Proving the ground-state spin of a seven-site cluster with 13 bonds as the repulsion varies

The seven sites have one orbital each, and the 13 bonds are 1–2–3–4–5–6, 1–5, 2–4, 2–5, 2–7, 3–6, 3–7, 4–6 and 4–7. The Hamiltonian is H = −t Σ hᵢⱼ + U Σ nᵢ↑nᵢ↓ + V Σ (nᵢ − 1)(nⱼ − 1), where hᵢⱼ = Σσ (c†ᵢσ cⱼσ + h.c.) hops along a bond. Here t = 1 and V = 1 on the bonds, so energies are in units of t.

E(S) is the finite model's lowest energy with four electrons and total spin S. Which spin is lowest at each point of 3 ≤ U ≤ 8?

Lower bounds are rounded down, intervals where the spin is proved are rounded inwards, and those that contain a crossing outwards. Percentages come from the printed intervals.

The one-electron levels are −3.945, −1.086, −0.618, 0.704, 1.327, 1.618 and 2, so four free electrons close a shell below a gap of 0.468. Values on a grid prove nothing in between, but each E is a minimum of functions linear in U, and so is concave. It therefore lies above the chord through any two lower bounds, between their points, and below the straight line ⟨H(U)⟩ of any one trial state, whose slope is that state's number of doubly occupied sites. The lower bounds below come from verified Cholesky factorizations (the numbers of multiplets are 196 for S = 0 and 210 for S = 1; 0.2 s in all), and the lines from the lowest state at each point, rounded upwards.

U | E(0) ≥ | line above E(0) | E(1) ≥ | line above E(1) | other spins ≥
3 | −7.4892 | −8.7914 + 0.4342U | −7.3426 | −8.2976 + 0.3184U | −3.3427
5 | −6.8175 | −8.1262 + 0.2618U | −6.8061 | −7.926 + 0.2241U | −3.3427
5.4 | −6.7171 | −8.0188 + 0.2411U | −6.7195 | −7.8487 + 0.2092U | −3.3427
6 | −6.5805 | −7.8692 + 0.2148U | −6.6002 | −7.734 + 0.189U | −3.3427
8 | −6.2179 | −7.4428 + 0.1532U | −6.2775 | −7.3756 + 0.1373U | −3.3427

The lines above E(1) from U = 6 and 8 meet at U ≈ 6.9323, at a height of −6.4238. The nearest rival chord, under E(0), is at −6.4115 there and clears both ends too, so S = 1 on that whole interval. Between U = 5 and 5.4, the chord under E(1) minus the line −8.1262 + 0.2618U above E(0) goes from 0.0111 to −0.00702, which gives S = 0 from 5 up to 5.245. Between U = 5.4 and 5, the chord under E(0) minus the line −7.8487 + 0.2092U above E(1) goes from 0.00192 to −0.0148, which gives S = 1 from 5.4 down to 5.36. The points were chosen one at a time, each near the middle of a long stretch that was still open. Using every interval's chords and the lines from its two ends, they decide this much:

point added | proved | share of the range left open
3 and 8 | S = 0 on (3, 3.66); S = 1 on (7.5, 8) | 77%
6 | S = 0 on (3, 3.78); S = 1 on (5.83, 8) | 41%
5 | S = 0 on (3, 5.19); S = 1 on (5.6, 8) | 8.2%
5.4 | S = 0 on (3, 5.29); S = 1 on (5.36, 8) | 1.4%

The singlet and the triplet cross somewhere in 5.29 ≤ U ≤ 5.36. At U = 5.4 their lines' slopes are 0.2411 and 0.2092, so raising U favours the triplet.